Squares of differential operators for a quartic dispersion

(a) On the line, with p = −i d/dx, let H = p⁴ − (1/2)px²p + x⁴ − (1/2)x². Enclose E₀, the infimum of ⟨H⟩.
(b) As in (a), with H = p⁴ − (1/2)px²p + x⁴ − x².
(c) As in (a), with H = p⁴ − (1/2)px²p + x⁴ − 3x².

Bounds are rounded outwards (lower ones down, upper ones up). Gaps and percentages come from the rounded numbers as printed.

(a) H is real, so take ψ real. Products are reduced by parts: ∫fψψ′ = −½∫f′ψ², ∫fψ′ψ″ = −½∫f′ψ′² and ∫fψψ″ = ∫(½f″ψ² − fψ′²).

The squares
  ‖ψ″ + (1/4)x²ψ + (1/4)ψ‖² = ⟨p⁴ − (1/2)px²p − (1/2)p² + (1/16)x⁴ + (1/8)x² + 9/16⟩
  (15/16)‖x²ψ − (3/5)ψ‖² = ⟨(15/16)x⁴ − (9/8)x² + 27/80⟩
  (1/2)‖ψ′ + xψ‖² = ⟨(1/2)p² + (1/2)x² − 1/2⟩
add up to ⟨H + 2/5⟩, so E₀ ≥ −2/5 = −0.4.

Mixing xψ′ into the squares does better:
  ‖ψ″ + x²ψ + (61/50)xψ′ + (27/50)ψ‖² = ⟨p⁴ − (1279/2500)px²p − (23/10)p² + x⁴ − (129/50)x² + 2041/1250⟩
  (29/2500)‖xψ′ + (3/29)ψ‖² = ⟨(29/2500)px²p − 39/36250⟩
  (23/10)‖ψ′ + (109/115)xψ‖² = ⟨(23/10)p² + (11881/5750)x² − 109/50⟩
  (79/5750)‖xψ‖² = ⟨(79/5750)x²⟩
These add up to ⟨H − 159/290⟩, so E₀ ≥ 159/290 > 0.548.

The state e^(−x²/2) has ⟨p⁴⟩ = 3/4, ⟨px²p⟩ = 3/4, ⟨x⁴⟩ = 3/4 and ⟨x²⟩ = 1/2, so E₀ ≤ 3/4 − 3/8 + 3/4 − 1/4 = 7/8 = 0.875.

The state (1 + x²/2)e^(−3x²/4) has ⟨p⁴⟩ = 171/272, ⟨px²p⟩ = 59/68, ⟨x⁴⟩ = 131/153 and ⟨x²⟩ = 29/51, so E₀ ≤ 171/272 − 59/136 + 131/153 − 29/102 = 1877/2448 < 0.767.

So 0.548 ≤ E₀ ≤ 0.767, a gap of 22% of the height above the least value of H's Weyl symbol (0.996). Numerically (uncertified) E₀ ≈ 0.6793. On the same scale the lower bounds −0.400 and 0.548 miss it by 108% and 13%, and the upper bounds 0.875 and 0.767 by 20% and 8.8%.

(b) The squares
  ‖ψ″ + (1/4)x²ψ + (1/6)ψ‖² = ⟨p⁴ − (1/2)px²p − (1/3)p² + (1/16)x⁴ + (1/12)x² + 19/36⟩
  (15/16)‖x²ψ − (34/45)ψ‖² = ⟨(15/16)x⁴ − (17/12)x² + 289/540⟩
  (1/3)‖ψ′ + xψ‖² = ⟨(1/3)p² + (1/3)x² − 1/3⟩
add up to ⟨H + 197/270⟩, so E₀ ≥ −197/270 > −0.730.

Mixing xψ′ into the squares does better:
  ‖ψ″ + x²ψ + (61/50)xψ′ + (12/25)ψ‖² = ⟨p⁴ − (1279/2500)px²p − (109/50)p² + x⁴ − (27/10)x² + 1028/625⟩
  (29/2500)‖xψ′ + (36/29)ψ‖² = ⟨(29/2500)px²p + 63/18125⟩
  (109/50)‖ψ′ + (96/109)xψ‖² = ⟨(109/50)p² + (4608/2725)x² − 48/25⟩
  (49/5450)‖xψ‖² = ⟨(49/5450)x²⟩
These add up to ⟨H − 197/725⟩, so E₀ ≥ 197/725 > 0.271.

The state e^(−x²/2) has ⟨p⁴⟩ = 3/4, ⟨px²p⟩ = 3/4, ⟨x⁴⟩ = 3/4 and ⟨x²⟩ = 1/2, so E₀ ≤ 3/4 − 3/8 + 3/4 − 1/2 = 5/8 = 0.625.

The state (1 + x²/2)e^(−3x²/4) has ⟨p⁴⟩ = 171/272, ⟨px²p⟩ = 59/68, ⟨x⁴⟩ = 131/153 and ⟨x²⟩ = 29/51, so E₀ ≤ 171/272 − 59/136 + 131/153 − 29/51 = 1181/2448 < 0.483.

So 0.271 ≤ E₀ ≤ 0.483, a gap of 23% of the height above the least value of H's Weyl symbol (0.916). Numerically (uncertified) E₀ ≈ 0.3994. On the same scale the lower bounds −0.730 and 0.271 miss it by 123% and 14%, and the upper bounds 0.625 and 0.483 by 25% and 9.1%.

(c) The squares
  ‖ψ″ + (1/4)x²ψ‖² = ⟨p⁴ − (1/2)px²p + (1/16)x⁴ + 1/2⟩
  (15/16)‖x²ψ − (8/5)ψ‖² = ⟨(15/16)x⁴ − 3x² + 12/5⟩
add up to ⟨H + 29/10⟩, so E₀ ≥ −29/10 = −2.9.

Mixing xψ′ into the squares does better:
  ‖ψ″ + x²ψ + (61/50)xψ′ + (2/25)ψ‖² = ⟨p⁴ − (1279/2500)px²p − (69/50)p² + x⁴ − (7/2)x² + 1193/625⟩
  (29/2500)‖xψ′ + (6/29)ψ‖² = ⟨(29/2500)px²p − 69/36250⟩
  (69/50)‖ψ′ + (41/69)xψ‖² = ⟨(69/50)p² + (1681/3450)x² − 41/50⟩
  (22/1725)‖xψ‖² = ⟨(22/1725)x²⟩
These add up to ⟨H + 788/725⟩, so E₀ ≥ −788/725 > −1.087.

The state e^(−x²/3) has ⟨p⁴⟩ = 1/3, ⟨px²p⟩ = 3/4, ⟨x⁴⟩ = 27/16 and ⟨x²⟩ = 3/4, so E₀ ≤ 1/3 − 3/8 + 27/16 − 9/4 = −29/48 < −0.604.

The state (1 + 2x²/3)e^(−2x²/3) has ⟨p⁴⟩ = 44/81, ⟨px²p⟩ = 35/36, ⟨x⁴⟩ = 91/64 and ⟨x²⟩ = 55/72, so E₀ ≤ 44/81 − 35/72 + 91/64 − 55/24 = −4213/5184 < −0.812.

So −1.087 ≤ E₀ ≤ −0.812, a gap of 16% of the height above the least value of H's Weyl symbol (1.68). Numerically (uncertified) E₀ ≈ −0.9667. On the same scale the lower bounds −2.900 and −1.087 miss it by 115% and 7.2%, and the upper bounds −0.604 and −0.812 by 22% and 9.2%.